Handy–Bessis bounds for the well x⁶ − x⁴ + 8x²

A particle on the whole line has H = ½p² + V, with V = x⁶ − x⁴ + 8x² and ħ = m = 1. Bound the lowest level, E₀.

Bounds, including derived ones, are rounded outwards (lower ones down, upper ones up). Widths come from the printed numbers.

The lowest state has no node, so μₜ = ∫xᵗψ dx are the moments of a positive measure. For a test function h, (H − E)h = R with
  R = −0.5h″ + (x⁶ − x⁴ + 8x² − E)h.
At E = E₀, ∫Rψ dx = 0. Taking h = xᵗ for even t gives
  μₜ₊₆ − μₜ₊₄ + 8μₜ₊₂ − Eμₜ − 0.5t(t − 1)μₜ₋₂ = 0
With μ₀ = 1, in terms of E, μ₂ and μ₄,
  μ₆ = E − 8μ₂ + μ₄
  μ₈ = 1 + E − 8μ₂ + Eμ₂ − 7μ₄
  μ₁₀ = 1 − 7E + 62μ₂ + Eμ₂ − 15μ₄ + Eμ₄
  μ₁₂ = −7 − 15E + E² + 126μ₂ − 15Eμ₂ + 56μ₄ + 2Eμ₄
  μ₁₄ = −15 + 70E + 2E² − 594μ₂ − 31Eμ₂ + E²μ₂ + 204μ₄ − 13Eμ₄

Their Hankel matrix must be positive. For instance,
  μ₂μ₆ − μ₄² = Eμ₂ − 8μ₂² + μ₂μ₄ − μ₄² ≥ 0
  μ₄μ₈ − μ₆² = −E² + 16Eμ₂ + μ₄ − Eμ₄ − 64μ₂² + 8μ₂μ₄ + Eμ₂μ₄ − 8μ₄² ≥ 0
Where that fails, some h has R > 0, which the integral above forbids at E₀. At E = 1,
  h = x⁴ − 2x² + 1.8
  h″ = 12x² − 4
  R = x¹⁰ − 3x⁸ + 11.8x⁶ − 18.8x⁴ + 10.4x² + 0.2
R is positive, with minimum 0.20 at x = 0. As h > 0 too, the local energy E + R/h exceeds E, and E₀ > 1 (Barta).
At E = 2.8,
  h = x⁶ − 4x⁴ + 6x² − 2.7
  h″ = 30x⁴ − 48x² + 12
  R = x¹² − 5x¹⁰ + 18x⁸ − 43.5x⁶ + 46.9x⁴ − 14.4x² + 1.56
R is positive, with minimum 0.23 at x ≈ ±0.455. Here h changes sign at x ≈ ±0.876. Kept only where h < 0, so that hR < 0, the test function is a trial state of energy below E, so E₀ < 2.8.
The table has the best bounds found as more moments are used, each with an exactly checked h. Diagonalization guides the search for E. The interval's width is relative to the first excitation energy, E₁ − E₀ ≈ 3.98.

moments up to | largest parity block | E₀ | width | seconds
x⁶ | 2 | ≥ −0.1 | — | 0.02
x⁸ | 3 | ≥ −0.1 | — | 0.02
x¹⁰ | 3 | ≥ 1.2 | — | 0.03
x¹² | 4 | [1.2, 2.6] | 0.35 | 0.03
x¹⁴ | 4 | [1.83, 2.6] | 0.19 | 0.03
x¹⁶ | 5 | [1.83, 2.05] | 0.055 | 0.03
x²⁰ | 6 | [1.961, 1.990] | 0.0073 | 0.05
x²⁴ | 7 | [1.9796, 1.9829] | 8.3×10⁻⁴ | 0.05
x²⁸ | 8 | [1.98183, 1.98218] | 8.8×10⁻⁵ | 0.07
x³² | 9 | [1.982065, 1.982100] | 8.8×10⁻⁶ | 0.08
x⁴⁰ | 11 | [1.98209117, 1.98209149] | 8.0×10⁻⁸ | 0.1

Any positive factor may multiply both the measure and the test function, which changes the recursion. With moments up to x¹⁶, and factors scaled to the diagonalized state's size:

factor | E₀ | width
exp(−0.8x²) | [1.969, 1.9856] | 0.0042
exp(−2x²) | [1.98202, 1.98238] | 9.0×10⁻⁵
exp(−5x²) | [−10.6, 2.023] | 3.2
exp(−x⁴) | ≤ 2.20 | —
exp(−3x⁴) | ≤ 2.07 | —
exp(−7x⁴) | ≤ 2.26 | —

With the factor exp(−2x²),
  R = −0.5h″ + 4xh′ + (x⁶ − x⁴ + 2 − E)h
  μₜ₊₆ − μₜ₊₄ + [2(2t + 1) − E]μₜ − 0.5t(t − 1)μₜ₋₂ = 0
At E = 1.96,
  h = x² + 30
  h′ = 2x
  h″ = 2
  R = x⁸ + 29x⁶ − 30x⁴ + 8.04x² + 0.2
R is positive, with minimum 0.20 at x = 0. Also h > 0, so E₀ > 1.96.
At E = 2.04,
  h = x⁴ − 12
  h′ = 4x³
  h″ = 12x²
  R = x¹⁰ − x⁸ − 12x⁶ + 27.96x⁴ − 6x² + 0.48
R is positive, with minimum 0.14 at x ≈ ±0.341. Here h changes sign at x ≈ ±1.86, so E₀ < 2.04.

moments up to | E₀ with this factor | width | seconds
x⁶ | ≥ 1.85 | — | 0.02
x⁸ | [1.968, 2.24] | 0.068 | 0.03
x¹⁰ | [1.970, 2.020] | 0.013 | 0.03
x¹² | [1.970, 1.98239] | 0.0031 | 0.03
x¹⁴ | [1.9810, 1.98239] | 3.5×10⁻⁴ | 0.03
x¹⁶ | [1.98202, 1.98238] | 9.0×10⁻⁵ | 0.03
x²⁰ | [1.982069, 1.9820950] | 6.5×10⁻⁶ | 0.05
x²⁴ | [1.98209110, 1.9820926] | 3.8×10⁻⁷ | 0.05
x²⁸ | [1.98209131, 1.98209144] | 3.3×10⁻⁸ | 0.06

Perturbation theory about the oscillator 8x², whose lowest state is exp(−2x²), multiplies that state by 1 + h₁ + h₂ + …, with
  h₁ = (27x² + 36x⁴ − 64x⁶)/1536
  h₂ = (19035x² + 27810x⁴ + 30960x⁶ − 4320x⁸ − 9216x¹⁰ + 40960x¹²)/47185920
Its partial sums, of the terms as rounded, compare with the best bounds on E₀ as follows.

order | energy term | sum | (sum − nearer bound)/(E₁ − E₀)
0 and 1 | 1015/512 ≈ 1.9824219 | 1.9824219 | 8.3×10⁻⁵
2 | ≈ −0.0004034 | 1.9820185 | −1.8×10⁻⁵
3 | ≈ 0.0001152 | 1.9821337 | 1.1×10⁻⁵
4 | ≈ −0.0000804 | 1.9820533 | −9.6×10⁻⁶
5 | ≈ 0.0000881 | 1.9821414 | 1.3×10⁻⁵
6 | ≈ −0.0001411 | 1.9820003 | −2.3×10⁻⁵

Let E* be the lowest level for odd states. With test functions x exp(−2x²) h,
  R = −0.5h″ + (4x − x⁻¹)h′ + (x⁶ − x⁴ + 6 − E)h
  μₜ₊₆ − μₜ₊₄ + [2(2t + 3) − E]μₜ − 0.5t(t + 1)μₜ₋₂ = 0
  μ₆ = −6 + E + μ₄
  μ₈ = −3 + E − 14μ₂ + Eμ₂ + μ₄
  μ₁₀ = −3 + E − 4μ₂ + Eμ₂ − 21μ₄ + Eμ₄
At E = 5.8,
  h = 1
  h′ = 0
  h″ = 0
  R = x⁶ − x⁴ + 0.2
R is positive, with minimum 0.052 at x ≈ ±0.816. Also h > 0, so E* > 5.8.
At E = 6.07,
  h = x⁴ − 0.4x² − 11
  h′ = 4x³ − 0.8x
  h″ = 12x² − 0.8
  R = x¹⁰ − 1.4x⁸ − 10.6x⁶ + 26.93x⁴ − 13.172x² + 1.97
R is positive, with minimum 0.15 at x ≈ ±0.547. Here h changes sign at x ≈ ±1.88, so E* < 6.07.
Moments up to x²⁸ put E* in [5.9655002, 5.96550151], and E* − E₀ in [3.98340876, 3.98341020].